Classical Heisenberg spins on the diamond lattice, with J₁, J₂, J₃ and J₄

The infinite diamond lattice has sites (0,0,0), (1,1,1), repeated with periods (2,2,0), (2,0,2) and (0,2,2), with metric R² = x² + y² + z². Each site has a classical unit vector S in three dimensions, and H = Σ J Sᵢ·Sⱼ, counting each pair once, with couplings labelled by symmetry class.

class | R² | example | pairs per site
1 | 3 | (0,0,0) to (1,1,1) | 2
2 | 8 | (0,0,0) to (2,2,0) | 6
3 | 11 | (0,0,0) to (−3,1,1) | 6
4 | 16 | (0,0,0) to (4,0,0) | 3

Bound the ground-state energy per site, E₀, for (J₁, J₂, J₃, J₄) = (12, 5, −6, −10), (4, 2, 1, 2), (−20, −11, 5, −5) and (10, 5, 2, 2).

Decimal bounds are rounded outwards (lower ones down, upper ones up). The field that saturates the spins is rounded up, and gaps come from the printed bounds.

The Luttinger–Tisza method relaxes |S| = 1 on every site to ⟨|S|²⟩ = 1 on average. The energy is then a quadratic form in Fourier modes, so E₀ ≥ min λ(k), where λ is the lowest eigenvalue of Λ = ½ Σ J e^(ik·r), summed over the separations r from one sublattice to another. Here k·r = ux + vy + wz, and the sublattices are those of (0,0,0) and (1,1,1). The nonzero upper entries are
Λ₁₁ = Λ₂₂ = 2J₂(cos 2u cos 2v + cos 2u cos 2w + cos 2v cos 2w) + J₄(cos 4u + cos 4v + cos 4w)
Λ₁₂ = 2J₁(cos u cos v cos w − i sin u sin v sin w) + 2J₃(cos 3u cos v cos w + i sin 3u sin v sin w + cos u cos 3v cos w + i sin u sin 3v sin w + cos u cos v cos 3w + i sin u sin v sin 3w)

Symmetric points of the zone, with some exact eigenvalues, are:
k₁ = (0°, 0°, 0°): 6J₂ + 3J₄ − 2J₁ − 6J₃, 2J₁ + 6J₂ + 6J₃ + 3J₄
k₂ = (90°, 0°, 0°): 3J₄ − 2J₂ (×2)
k₃ = (90°, 45°, 0°): J₄ − 2J₂ (×2)
k₄ = (45°, 45°, 45°): J₁ − 3J₃ − 3J₄, 3J₃ − J₁ − 3J₄

For (12, 5, −6, −10), in terms of each class's mean C = ⟨Sᵢ·Sⱼ⟩, the energy per site is E = 24C₁ + 30C₂ − 36C₃ − 30C₄ ≥ −120. A squared sum of the spins a, b, c, … of a cluster is never negative, and averaging it over the cluster's symmetry images constrains these means. Brackets give the classes of its pairs. Elaborate squares can do better than simple ones, but are listed only where they match the best bound from λ.
On the regular tetrahedron a (0,0,0), b (−2,2,0), c (−2,0,2), d (0,2,2) [all pairs in class 2], ⟨|a + b + c + d|²⟩ = 4 + 12C₂, so L₁ = 1 + 3C₂ ≥ 0.
On the 6-site cluster a (1,−1,−1), b (3,1,−1), c (0,0,0), d (2,2,0), e (3,−1,1), f (2,0,2) [ac, bd, ef in class 1; ab, ae, be, cd, cf, df in 2; ad, af, bc, bf, ce, de in 3], ⟨|c + d + f − a − b − e|²⟩ = 6 − 6C₁ + 12C₂ − 12C₃, so L₂ = 1 − C₁ + 2C₂ − 2C₃ ≥ 0.
On a (1,−1,−1), b (0,0,0), c (4,0,0), d (1,1,1) [ab, bd in 1; ad in 2; ac, cd in 3; bc in 4], ⟨|a + b − c + d|²⟩ = 4 + 4C₁ + 2C₂ − 4C₃ − 2C₄, so L₃ = 2 + 2C₁ + C₂ − 2C₃ − C₄ ≥ 0. So E + 152/3 = (8/3)L₁ + 4L₂ + 14L₃ + 16(1 − C₄) ≥ 0.
In floating point, λ = −12, −40, −20, 0 at the symmetric points. The least found is −42.5874, at k = (81.9°, 0°, 0°). A grid of N steps along each reciprocal period misses at most B(2π/N)²/8, where B sums bounds on Λ's second derivatives in those phases. With B = 891/4, the grids N = 8, 64, 8192 (refined only where needed, in interval arithmetic) have the least λ = −40, −42.5842, −42.5874, and so prove E₀ ≥ −57.2, −42.86, −42.5875, in 0.5 s.
Coplanar spins at azimuth k·r + φ on the site at r (one φ for each sublattice), with k = (81.9°, 0°, 0°), φ = (0°, 180°), all at polar angle 90° (as whenever none is given), have C = (−0.14090, −0.30686, 0.04324, 0.94811) and E ≤ −42.5873. So −42.5875 ≤ E₀ ≤ −42.5873. Relative to the size of the upper bound, the gaps were 182% (bonds), 19% (squares) and 0.00047% (Luttinger–Tisza, all from the grid and rounding). The lower bound used only ⟨|S|²⟩ = 1, so it holds for every mode. The uniform mode has eigenvalue −12, so at magnetization M, E ≥ −42.5875 + 30.5875M², and a field h ≥ 61.18, which adds −hM, saturates the spins.

For (4, 2, 1, 2), E = 8C₁ + 12C₂ + 6C₃ + 6C₄ ≥ −32.
On the centred tetrahedron a (0,0,0), b (2,2,0), c (1,1,1), d (2,0,2), e (0,2,2) [ac, bc, cd, ce in 1; ab, ad, ae, bd, be, de in 2], ⟨|a + b + 2c + d + e|²⟩ = 8 + 16C₁ + 12C₂, so L₄ = 2 + 4C₁ + 3C₂ ≥ 0.
On the regular octahedron a (2,0,−2), b (2,−2,0), c (0,0,0), d (4,0,0), e (2,2,0), f (2,0,2) [ab, ac, ad, ae, bc, bd, bf, ce, cf, de, df, ef in 2; af, be, cd in 4], ⟨|a + b + c + d + e + f|²⟩ = 6 + 24C₂ + 6C₄, so L₅ = 1 + 4C₂ + C₄ ≥ 0.
On a (2,−2,0), b (0,0,0), c (4,0,0), d (2,2,0), e (3,−1,1), f (1,1,1) [ae, bf, ce, df in 1; ab, ac, bd, cd, ef in 2; af, be, cf, de in 3; ad, bc in 4], ⟨|a + b + c + d + e + f|²⟩ = 6 + 8C₁ + 10C₂ + 8C₃ + 4C₄, so L₆ = 3 + 4C₁ + 5C₂ + 4C₃ + 2C₄ ≥ 0. So E + 17/2 = (1/2)L₄ + (3/4)L₅ + (3/2)L₆ + (9/4)(1 + C₄) ≥ 0.
Here λ = 4, 2, −2, −7 at the symmetric points. The least found is −7.1179, at k = (40.6°, 40.6°, 40.6°). With B = 423/8, the grids N = 8, 64, 8192 have the least λ = −7, −7.1174, −7.117896, and so prove E₀ ≥ −11.1, −7.182, −7.1179, in 1 s.
Coplanar spins with k = (40.6°, 40.6°, 40.6°), φ = (0°, −178.5°) have C = (−0.444779, 0.023405, 0.313104, −0.953191) and E ≤ −7.1178. So −7.1179 ≤ E₀ ≤ −7.1178. The gaps were 350% (bonds), 19% (squares) and 0.0014% (Luttinger–Tisza, all from the grid and rounding).

For (−20, −11, 5, −5), E = −40C₁ − 66C₂ + 30C₃ − 15C₄ ≥ −151.
On the rectangle a (2,−2,0), b (0,0,0), c (3,−1,1), d (1,1,1) [ac, bd in 1; ab, cd in 2; ad, bc in 3], ⟨|a − b − c + d|²⟩ = 4 − 4C₁ − 4C₂ + 4C₃, so L₇ = 1 − C₁ − C₂ + C₃ ≥ 0. So E + 91 = 30L₇ + 10(1 − C₁) + 36(1 − C₂) + 15(1 − C₄) ≥ 0.
Here λ = −91, 7, 17, −20 at the symmetric points. The least found is −91, at k₁.
Collinear spins with k = (0°, 0°, 0°), φ = (0°, 0°) have C = (1, 1, 1, 1) and E = −91. So E₀ = −91. The gaps were 66% (bonds) and 0 (squares).

For (10, 5, 2, 2), E = 20C₁ + 30C₂ + 12C₃ + 6C₄ ≥ −68.
On a (2,−2,0), b (0,0,0), c (4,0,0), d (2,2,0), e (1,1,1), f (2,0,2) [be, de, ef in 1; ab, ac, af, bd, bf, cd, cf, df in 2; ae, ce in 3; ad, bc in 4], ⟨|a + b + c + d + e + f|²⟩ = 6 + 6C₁ + 16C₂ + 4C₃ + 4C₄, so L₈ = 3 + 3C₁ + 8C₂ + 2C₃ + 2C₄ ≥ 0.
On a (0,0,0), b (4,0,0), c (2,2,0), d (3,−1,1), e (1,1,1), f (2,0,2) [ae, bd, ce, df, ef in 1; ac, af, bc, bf, cf, de in 2; ad, be, cd in 3; ab in 4], ⟨|a + b + c + d + e + f|²⟩ = 6 + 10C₁ + 12C₂ + 6C₃ + 2C₄, so L₉ = 3 + 5C₁ + 6C₂ + 3C₃ + C₄ ≥ 0. So E + 343/25 = (1/5)L₄ + (3/25)L₆ + (36/25)L₈ + (72/25)L₉ ≥ 0.
Here λ = 4, −4, −8, −10 at the symmetric points. The least found is −52/5, at k = (50.8°, 50.8°, 0°). With B = 99, the grids N = 8, 64, 8192 have the least λ = −10.3246, −10.3998, −52/5, and so prove E₀ ≥ −18.0, −10.52, −10.4001, in 10 s.
Coplanar spins with k = (0°, 50.8°, −50.8°), φ = (0°, 180°) have C = (−0.3994610, −0.1205745, 0.2402507, −0.2794236) and E ≤ −10.3999. So −10.4001 ≤ E₀ ≤ −10.3999. The gaps were 554% (bonds), 32% (squares) and 0.0019% (Luttinger–Tisza, all from the grid and rounding).